Ranking six arrangements of two electrons on charges 1/2, 1/2, 3/2, 1/2 and 1/2 at R = 2.5 bohr

Two electrons (three for doublets and quartets) move in the continuum around fixed charges Z = 3/2, 1/2, 1/2, 1/2 and 1/2. In atomic units Ĥ is the sum of h = −∇²/2 − ΣZ/r for each electron and the Coulomb energies among the electrons and among the centres. With R = 2.5, the shapes are:
(a) X(1) and X(2) are the poles of a trigonal bipyramid with every edge R, and X(3), X(4) and X(5) go round its equator, with charges (1/2, 1/2, 3/2, 1/2, 1/2) (C2v, with X(1) at (0, 2.04, −0.41))
(b) X(1) and X(2) are the poles of a trigonal bipyramid with every edge R, and X(3), X(4) and X(5) go round its equator, with charges (3/2, 1/2, 1/2, 1/2, 1/2) (C3v)
(c) X(2), X(3), X(4) and X(5) go round a square, at a distance R from X(1) at its centre, with charges (1/2, 3/2, 1/2, 1/2, 1/2) (C2v, in the yz plane)
(d) X(2), X(3), X(4) and X(5) go round a square, at a distance R from X(1) at its centre, with charges (3/2, 1/2, 1/2, 1/2, 1/2) (D4h, in the xy plane, with X(2) at (2.50, 0, 0))
(e) X(2), X(3), X(4) and X(5) form a regular tetrahedron, at a distance R from X(1) at its centre, with charges (1/2, 3/2, 1/2, 1/2, 1/2) (C3v)
(f) X(2), X(3), X(4) and X(5) form a regular tetrahedron, at a distance R from X(1) at its centre, with charges (3/2, 1/2, 1/2, 1/2, 1/2) (Td)
How are their lowest singlets, triplets, doublets and quartets ordered?

Bounds are rounded outwards (lower ones down, upper ones up). Widths come from the printed bounds.

Each shape's own Coulomb energy, and certified bounds on its lowest one-electron levels, are:

shape | centres' energy | lower bounds on the levels of h
(a) | 5·(1/4)/2.5 + 4·(3/4)/2.5 + (1/4)/4.082 ≈ 1.761 | 1a₁ −1.9484, 2a₁ −1.2352, 1b₂ −1.0850
(b) | 6·(1/4)/2.5 + 3·(3/4)/2.5 + (3/4)/4.082 ≈ 1.684 | 1a₁ −1.8733, 2a₁ −1.2677, 1e −0.9934
(c) | 3·(1/4)/2.5 + (3/4)/2.5 + 2·(1/4)/3.536 + 2·(3/4)/3.536 + (1/4)/5 + (3/4)/5 ≈ 1.366 | 1a₁ −1.7223, 2a₁ −1.1400, 1b₂ −0.9247
(d) | 4·(3/4)/2.5 + 4·(1/4)/3.536 + 2·(1/4)/5 ≈ 1.583 | 1a₁g −1.9259, 1eu −1.0398, 2a₁g −0.9346
(e) | 3·(1/4)/2.5 + (3/4)/2.5 + 3·(1/4)/4.082 + 3·(3/4)/4.082 ≈ 1.335 | 1a₁ −1.7059, 2a₁ −1.1369, 1e −0.8692
(f) | 4·(3/4)/2.5 + 6·(1/4)/4.082 ≈ 1.567 | 1a₁ −1.9248, 1t₂ −0.9989, 2a₁ −0.9194

The electrons' repulsion is positive, so filling those levels gives a lower bound, called bare. Bazley's bound restores part of the repulsion, by the Cauchy–Schwarz inequality 1/r₁₂ ≥ (Q r₁₂ Q)⁻¹ on a set Q of orbital pairs. Correlated Gaussians give the upper bound. If that lies below Bazley's bound ρ on the next level of the same symmetry (or a later one, if several are treated together), their residual, weighted by the inverse kinetic energy, gives a third lower bound (Temple and Lehmann). The lowest singlet has no node and so is totally symmetric, while for other spins the lower bounds are taken over every symmetry and Gaussians are tried in the likeliest. The leading configurations' weights are uncertified. Energies below include the centres' own, unrounded. Each enclosure's width is divided by the difference between the table's highest and lowest upper bounds, and braces group overlapping enclosures.

singlet | lowest found | bare | Bazley | best enclosure | width
(a) | ¹A₁ (1a₁)² 85% | −2.136 | −1.417 | [−1.380278, −1.380172] | 0.071%
(b) | ¹A₁ (1a₁)² 79% | −2.063 | −1.365 | [−1.334270, −1.334155] | 0.077%
(c) | ¹A₁ (1a₁)² 73% | −2.079 | −1.376 | [−1.3451457, −1.3451068] | 0.026%
(d) | ¹A₁g (1a₁g)² 88% | −2.269 | −1.507 | [−1.47203041, −1.47202419] | 0.0042%
(e) | ¹A₁ (1a₁)² 72% | −2.077 | −1.377 | [−1.348365, −1.348139] | 0.15%
(f) | ¹A₁ (1a₁)² 88% | −2.283 | −1.520 | [−1.4835058, −1.4834442] | 0.041%

So (f) < (d) < (a) < (e) < (c) < (b), with (f) the lowest of these by at least 0.01141379. Of 15 comparisons with the upper bounds, the bare bounds settle 0, Bazley's 11 and the best 15. Without the centres' energy the order is (a) < (d) < (f) < (b) < (c) < (e).

triplet | lowest found | bare | Bazley | best enclosure | width
(a) | ³A₁ 1a₁ 2a₁ 97% | −1.423 | −1.035 | [−1.027364, −1.027130] | 0.11%
(b) | ³A₁ 1a₁ 2a₁ 96% | −1.458 | −1.097 | [−1.093162, −1.093040] | 0.057%
(c) | ³A₁ 1a₁ 2a₁ 94% | −1.497 | −1.173 | [−1.1684918, −1.1684501] | 0.020%
(d) | ³Eu 1a₁g 1eu 95% | −1.383 | −0.995 | [−0.9910818, −0.9909953] | 0.041%
(e) | ³A₁ 1a₁ 2a₁ 95% | −1.508 | −1.184 | [−1.1800760, −1.1799864] | 0.042%
(f) | ³T₂ 1a₁ 1t₂ 94% | −1.357 | −0.971 | [−0.9666444, −0.9665653] | 0.037%

So (e) < (c) < (b) < (a) < (d) < (f), with (e) the lowest of these by at least 0.0114946. Of 15 comparisons with the upper bounds, the bare bounds settle 0, Bazley's 15 and the best 15. Without the centres' energy the order is (a) < (b) < (d) < (c) < (f) < (e).

doublet | lowest found | bare | Bazley | best enclosure | width
(a) | ²A₁ | −3.371 | −1.861 | [−1.861, −1.805] | 168%
(c) | ²A₁ | −3.219 | −1.866 | [−1.866, −1.8193] | 140%
(d) | ²Eu | −3.309 | −1.824 | [−1.824, −1.786] | 114%
(e) | ²A₁ | −3.214 | −1.853 | [−1.853, −1.806] | 141%

No doublet was sought for (b), and none was enclosed for (f). For the others {(c), (a), (e), (d)}. Of 6 comparisons with the upper bounds, the bare bounds settle 0, Bazley's 0 and the best 0. Without the centres' energy the order is (a) < (d) < {(c), (e)}.

quartet | lowest found | bare | Bazley | best enclosure | width
(a) | ⁴B₂ | −2.508 | −1.445 | [−1.445, −1.428] | 8.6%
(c) | ⁴B₂ | −2.422 | −1.533 | [−1.533, −1.521] | 6.1%
(d) | ⁴A₂g | −2.423 | −1.383 | [−1.383, −1.3749] | 4.1%
(f) | ⁴T₁ | −2.356 | −1.331 | [−1.331, −1.3234] | 3.8%

No quartet was sought for (b), and none was enclosed for (e). For the others (c) < (a) < (d) < (f), with (c) the lowest of these by at least 0.076. Of 6 comparisons with the upper bounds, the bare bounds settle 0, Bazley's 6 and the best 6. Without the centres' energy the order is (a) < (d) < {(c), (f)}.